Ground-state bootstrap of coupled anharmonic modes

On the whole of ℝ³, with ħ = 1, H = ½(p_x² + p_y² + p_z²) + V and
  V = 0.5x² + 0.25x⁴ + 2y² + 0.5y⁴ + 0.5z² + 0.5z⁴ + 0.5x²z² − 0.5xy − yz − 2yz².
Bound the ground energy E₀ on both sides.

Bounds, including derived ones, are rounded outwards (lower ones down, upper ones up). Widths, growth factors and percentages come from the printed numbers, and keep two significant digits.

The partial derivatives of V are
  V_x = x³ + xz² + x − 0.5y
  V_y = 2y³ − 2z² − 0.5x + 4y − z
  V_z = x²z + 2z³ − 4yz − y + z
Stationarity, ⟨[H, O]⟩ = 0, gives
  O = xp_x: ⟨p_x²⟩ = ⟨x⁴⟩ + ⟨x²z²⟩ + ⟨x²⟩ − 0.5⟨xy⟩
  O = yp_y: ⟨p_y²⟩ = 2⟨y⁴⟩ − 2⟨yz²⟩ − 0.5⟨xy⟩ + 4⟨y²⟩ − ⟨yz⟩
  O = zp_z: ⟨p_z²⟩ = ⟨x²z²⟩ + 2⟨z⁴⟩ − 4⟨yz²⟩ − ⟨yz⟩ + ⟨z²⟩
  O = p_x: ⟨x³⟩ + ⟨xz²⟩ + ⟨x⟩ − 0.5⟨y⟩ = 0
  O = p_y: 2⟨y³⟩ − 2⟨z²⟩ − 0.5⟨x⟩ + 4⟨y⟩ − ⟨z⟩ = 0
So E₀ = ⟨ε⟩, with ε = 0.75x⁴ + 1.5x²z² + 1.5y⁴ + 1.5z⁴ − 5yz² + x² − xy + 4y² − 2yz + z².

Every state has ⟨O†O⟩ ≥ 0, and the ground state also has ⟨O†[H, O]⟩ ≥ 0, as O cannot lower its energy. For O = ∂_x + W, with a polynomial W, these are ⟨P⟩ ≥ 0 and ⟨N⟩ ≥ 0, where
  P = xV_x + W² − W_x, N = ½V_xx − 2WV_x + 0.5|∇W|², and likewise in the other variables.

From below:
  O = ∂_x − 0.02 + 1.3x − 0.18y − 0.01z + 0.02x² + 0.24xy + 0.02xz + 0.07y² − 0.02yz − 0.04z²: P₁ = 1.0004x⁴ + 0.0096x³y + 0.0008x³z + 0.0604x²y² + 0.0088x²yz + 0.9988x²z² + 0.0336xy³ − 0.0068xy²z − 0.02xyz² − 0.0016xz³ + 0.0049y⁴ − 0.0028y³z − 0.0052y²z² + 0.0016yz³ + 0.0016z⁴ + 0.052x³ + 0.6168x²y + 0.0516x²z + 0.0956xy² − 0.064xyz − 0.1044xz² − 0.0252y³ + 0.0058y²z + 0.0148yz² + 0.0008z³ + 2.6892x² − 0.9776xy − 0.0268xz + 0.0296y² + 0.0044yz + 0.0017z² − 0.092x − 0.2328y − 0.0196z − 1.2996
  O = ∂_y − 0.14x + 2y − 0.22z − 0.13x² − 0.01xy + 0.2y² + 0.03yz − 0.8z²: P₂ = 0.0169x⁴ + 0.0026x³y − 0.0519x²y² − 0.0078x²yz + 0.208x²z² − 0.004xy³ − 0.0006xy²z + 0.016xyz² + 2.04y⁴ + 0.012y³z − 0.3191y²z² − 0.048yz³ + 0.64z⁴ + 0.0364x³ − 0.5172x²y + 0.0572x²z − 0.096xy² − 0.004xyz + 0.224xz² + 0.8y³ + 0.032y²z − 5.2132yz² + 0.352z³ + 0.0196x² − 1.06xy + 0.0616xz + 8y² − 1.88yz + 0.0484z² + 0.01x − 0.4y − 0.03z − 2
  O = ∂_z − 0.11 − 0.03x − 0.47y + 1.2z + 0.1x² + 0.01xy − 0.02xz − 0.08y² − 0.26yz − 0.02z²: P₃ = 0.01x⁴ + 0.002x³y − 0.004x³z − 0.0159x²y² − 0.0524x²yz + 0.9964x²z² − 0.0016xy³ − 0.002xy²z + 0.01xyz² + 0.0008xz³ + 0.0064y⁴ + 0.0416y³z + 0.0708y²z² + 0.0104yz³ + 2.0004z⁴ − 0.006x³ − 0.0946x²y + 0.2412x²z − 0.0046xy² + 0.0584xyz − 0.0468xz² + 0.0752y³ + 0.0524y²z − 4.6052yz² − 0.048z³ − 0.0211x² + 0.026xy − 0.0676xz + 0.2385y² − 2.0708yz + 2.4444z² + 0.0266x + 0.3634y − 0.224z − 1.1879
  ε − 0.5P₁ − 0.5P₂ − 0.5P₃ = 0.23635x⁴ − 0.0071x³y + 0.0016x³z + 0.0037x²y² + 0.0257x²yz + 0.3984x²z² − 0.014xy³ + 0.0047xy²z − 0.003xyz² + 0.0004xz³ + 0.47435y⁴ − 0.0254y³z + 0.12675y²z² + 0.018yz³ + 0.179z⁴ − 0.0412x³ − 0.0025x²y − 0.175x²z + 0.0025xy² + 0.0048xyz − 0.0364xz² − 0.425y³ − 0.0451y²z − 0.0982yz² − 0.1524z³ − 0.34385x² + 0.0058xy + 0.0164xz − 0.13405y² − 0.0268yz − 0.24725z² + 0.0277x + 0.1347y + 0.1368z + 2.24375
This is 2.07 plus a sum of squares, whose exact Gram matrix has size 10.
Hence E₀ ≥ 2.07.

From above:
  O = ∂_x + 2x: N₄ = −4x⁴ − 4x²z² − 2.5x² + 2xy + 0.5z² + 2.5
  O = ∂_y + 3.2y − 0.1z: N₅ = −12.8y⁴ + 0.4y³z + 12.8yz² − 0.4z³ + 3.2xy − 0.1xz − 22.6y² + 7.2yz − 0.2z² + 7.125
  O = ∂_z − 0.1y + 3z: N₆ = 0.2x²yz − 6x²z² + 0.4yz³ − 12z⁴ − 0.8y²z + 24yz² + 0.5x² − 0.2y² + 6.2yz − 3z² − 2y + 5.005
  −ε − 0.23N₄ − 0.16N₅ − 0.15N₆ − 0.02V_x − 0.02V_z = 0.17x⁴ − 0.03x²yz + 0.32x²z² + 0.548y⁴ − 0.064y³z − 0.06yz³ + 0.3z⁴ − 0.02x³ − 0.02x²z − 0.02xz² + 0.12y²z − 0.648yz² + 0.024z³ − 0.5x² + 0.028xy + 0.016xz − 0.354y² − 0.002yz − 0.633z² − 0.02x + 0.33y − 0.02z − 2.46575
This equals −3.4 + vᵀGv, where the positive pivots of G's Gaussian elimination show that it is a sum of squares:
  v = (z², yz, y², x², z, y, x, 1), G = [0.3, −0.03, −0.082, 0.16, 0.012, −0.174, −0.01, −0.391; −0.03, 0.164, −0.032, −0.015, −0.15, 0.0378, 0, 0.049; −0.082, −0.032, 0.548, 0, 0.0222, 0, 0, −0.303; 0.16, −0.015, 0, 0.17, −0.01, 0, −0.01, −0.312; 0.012, −0.15, 0.0222, −0.01, 0.149, −0.05, 0.008, −0.01; −0.174, 0.0378, 0, 0, −0.05, 0.252, 0.014, 0.165; −0.01, 0, 0, −0.01, 0.008, 0.014, 0.124, −0.01; −0.391, 0.049, −0.303, −0.312, −0.01, 0.165, −0.01, 0.93425], pivots ≈ 0.30, 0.16, 0.52, 0.081, 0.0081, 0.023, 0.10, 0.018
Hence E₀ ≤ 3.4.

Give weight 1 to x, y and z and weight 2 to each momentum. Both conditions, for all O up to a total weight, and stationarity, for products of two such O, form a semidefinite program in the moments. Its least and greatest ⟨H⟩ bound E₀, and its duals are checked exactly. The width between the bounds is relative to the zero-point energy, E₀ − min V ≈ 2.39.

constraints | free moments | lower | upper | width | seconds
⟨V⟩ with position moments only | 34 | −0.0575 | none | — | 0.02
weight 2, without ⟨O†[H, O]⟩ ≥ 0 | 28 | 2.10 | none | — | 0.03
weight 2 (13 operators) | 46 | 2.10 | 3.02 | 0.38 | 0.05
weight 3 (32 operators) | 134 | 2.3319 | 2.362 | 0.013 | 1
weight 4 (71 operators) | 263 | 2.335518 | 2.33578 | 1.1×10⁻⁴ | 23

Trial states give E₀ ≤ 2.410 (Hartree product) and E₀ ≤ 2.335535 (24 oscillator states a variable). The bootstrap's upper bound passes the first at weight 3.

With constraints left out at weight 3, each bound's distance from the opposite end of the best interval, [2.335518, 2.335535], grows by the factor in brackets:

restriction | lower | upper
momenta appear in no product | 2.323 (×3.4) | 2.86 (×20)
no O above weight 2 mixes variables | 2.312 (×6.5) | 2.49 (×5.8)
⟨O†O⟩ only without momenta | 1.06 (×350) | 2.65 (×12)
⟨O†[H, O]⟩ ≥ 0 only to weight 2, stationarity kept | 2.10 (×65) | 3.02 (×26)
no O of weight 3 acts on x | 2.264 (×20) | 2.48 (×5.5)

The same constraints bound other means. The further columns are uncertified.

mean of | certified at weight 3 | a loose optimum at weight 2, without ⟨O†[H, O]⟩ ≥ 0 | Hartree product state
x | [0.0299, 0.0389] | 0.039 | 0.030
y | [0.162, 0.180] | 0.23 | 0.13
z | [0.132, 0.160] | 0.22 | 0.053
x² | [0.3292, 0.3369] | 0.37 | 0.33
y² | [0.265, 0.280] | 0.34 | 0.23
z² | [0.375, 0.407] | 0.54 | 0.32
xy | [0.0254, 0.0306] | 0.043 | 0.0039
yz | [0.086, 0.108] | 0.19 | 0.0071
xz | [0.0091, 0.0187] | 0.033 | 0.0016

The covariance of x and y is in [0.0183, 0.0258], so they are correlated. A Gaussian with variances 0.33, 0.22 and 0.31, centred at (0.03, 0.13, 0.05), gives E₀ ≤ 2.4202, above the best upper bound by 3.5% of the zero-point energy. The harmonic approximation min V + ½Σω, with min V ≈ −0.057 and ω ≈ 1.02, 1.54, 3.52, gives 2.983, which is provably too high.